Quantum bond vibrations in a C₁₉H₁₃⁺ skeleton with three six-membered rings and one eight-membered ring

In a Su–Schrieffer–Heeger model without Coulomb terms, 18 π electrons in all, each of spin ½, move on 19 carbon atoms, bonded along 1–2–3–4–5–6–7–8–1, 3–15–14–13–12–4, 5–9–10–11–12, 9–19–18–17–16–10. The one-electron matrix h has −t on each of the 22 bonds, and each t is the coordinate of its own untruncated oscillator, with the potential (t − 1)²/κ and the quantum ω. In units of an unstrained bond's hopping, κ = 0.5 and ω = 0.1. Enclose the ground energy E, counted from the free oscillators' zero-point energy.

Bounds are rounded outwards (lower ones down, upper ones up), and both terms of a bond's energy are rounded so as to lower it. The tables' gaps come from the printed numbers.

At t = 1, det(x + h) = x(x − 1)(x + 1)(x² − 2)(x¹⁴ − 19x¹² + 141x¹⁰ − 522x⁸ + 1015x⁶ − 989x⁴ + 402x² − 33). The occupied Hückel levels are −2.508, −2.083, −1.823, −1.592, −1.414, −1.240, −1.000, −0.931, −0.328, which before rounding give −25.840. A Lewis structure that doubles 1–8, 3–15, 4–5, 6–7, 9–19, 10–16, 11–12, 13–14, 17–18, at t = 1.5, gives E ≤ −9·2.5 = −22.5.

At any geometry the electrons' energy is at least −tr|X| − μ, with X = h − μ, and tr|X| ≤ tr(A + XA⁻¹X)/2 for every matrix A > 0. That is quadratic in the t's, so H lies above a set of softened harmonic oscillators. For μ = 0 and a diagonal A, each atom adds −A/2. A bond gains −ct², with c the mean of 1/A on its two atoms, and its ground energy is −c/(1 − κc) + (ω/2)(√(1 − κc) − 1).
A = 2, as in McClelland's bound, gives E ≥ −19·1 − 22(0.6667 + 0.0067) = −33.8148. Better, take A = 1.9 on the 13 atoms with two bonds and 2.3 on the six atoms with three bonds:
nine bonds of type 2–2: c = 10/19, 1 − κc = 14/19, energy −0.7143 − 0.0071
eight bonds of type 2–3: c = 210/437, 1 − κc = 332/437, energy −0.6326 − 0.0065
five bonds of type 3–3: c = 10/23, 1 − κc = 18/23, energy −0.5556 − 0.0058
So E ≥ −(13·1.9 + 6·2.3)/2 − 9·0.7214 − 8·0.6391 − 5·0.5614 = −33.6624.

From above, relaxing the bonds to t = 1 + κp, with p the bond order, moves the levels to −3.20, −2.69, −2.38, −2.08, −1.83, −1.63, −1.27, −1.24, −0.48, at an elastic cost of 3.888. From the unrounded levels, that determinant gives E ≤ −29.714, and mixing in states with one phonon and one electron–hole pair gives E ≤ −29.777 (30 ms). The unrounded levels' HOMO–LUMO gap goes from 0.328 to 0.478. The tables give upper minus lower bound relative to the upper bound's gain over Hückel, here 3.937. The choice A = |X|, with μ at the Fermi level, makes the inequality exact at one geometry. At the relaxed one its diagonal is 1.72, 1.58, 2.02, 1.92, 1.96, 1.59, 1.71, 1.61, 2.00, 2.07, 1.57, 2.07, 1.66, 1.78, 1.67, 1.69, 1.77, 1.75, 1.72. The first two rows are worked above, and each later bound is a separate certificate with a full matrix A.
A | E ≥ | gap
a number | −33.8148 | 103%
by number of bonds | −33.6624 | 99%
|X| with every t ≈ 1.29 | no bound: the oscillators are unstable | undefined
|X| at the relaxed geometry | −30.042 | 6.7%
optimized (20 ms) | −30.010 | 5.9%

At the relaxed geometry the comparison potential touches the true one and is convex, so for classical nuclei that geometry is the global minimum (to 10⁻⁶ in energy). The optimized A leaves frequencies of 0.47 to 0.88 times ω. Against the determinant it loses 0.296, 6.8% of that in the potential's minimum and 93.2% in zero-point energy, while the phonon admixture gains 0.063. Uncertified:
bonds | Hückel p | relaxed t | mean t in the lower bound
1–2 | 0.70 | 1.37 | 1.36
1–8 | 0.58 | 1.27 | 1.28
2–3 | 0.46 | 1.21 | 1.22
3–4 | 0.48 | 1.24 | 1.24
3–15 | 0.65 | 1.34 | 1.32
4–5 | 0.51 | 1.25 | 1.25
4–12 | 0.52 | 1.27 | 1.26
5–6 | 0.53 | 1.26 | 1.26
5–9 | 0.52 | 1.26 | 1.25
6–7 | 0.65 | 1.32 | 1.32
7–8 | 0.63 | 1.32 | 1.31
9–10 | 0.50 | 1.25 | 1.25
9–19 | 0.57 | 1.28 | 1.28
10–11, 11–12 | 0.59 | 1.30 | 1.29
10–16 | 0.54 | 1.26 | 1.26
12–13 | 0.53 | 1.25 | 1.26
13–14, 18–19 | 0.72 | 1.37 | 1.36
14–15 | 0.61 | 1.29 | 1.30
16–17 | 0.73 | 1.38 | 1.37
17–18 | 0.60 | 1.28 | 1.29

one change | range of relaxed t | E ≥, relaxed A | E ≥, optimized A | E ≤ | gap
ω = 0.03 | as above | −29.813 | −29.809 | −29.734 | 1.9%
ω = 0.3 | as above | −30.697 | −30.520 | −29.880 | 16%
ω = 0.5 | as above | −31.351 | −30.981 | −29.964 | 25%
ω = 1 | as above | −32.987 | −32.027 | −30.127 | 44%
κ = 0.1 | 1.05 to 1.07 | −26.683 | −26.682 | −26.628 | 6.9%
κ = 0.2 | 1.09 to 1.15 | −27.524 | −27.518 | −27.416 | 6.5%
κ = 0.3 | 1.13 to 1.22 | −28.362 | −28.351 | −28.203 | 6.3%
κ = 1.2 | 1.39 to 2.01 | unstable | −35.820 | −35.304 | 5.5%
κ = 1.5 | 1.42 to 2.33 | unstable | −38.339 | −37.695 | 5.4%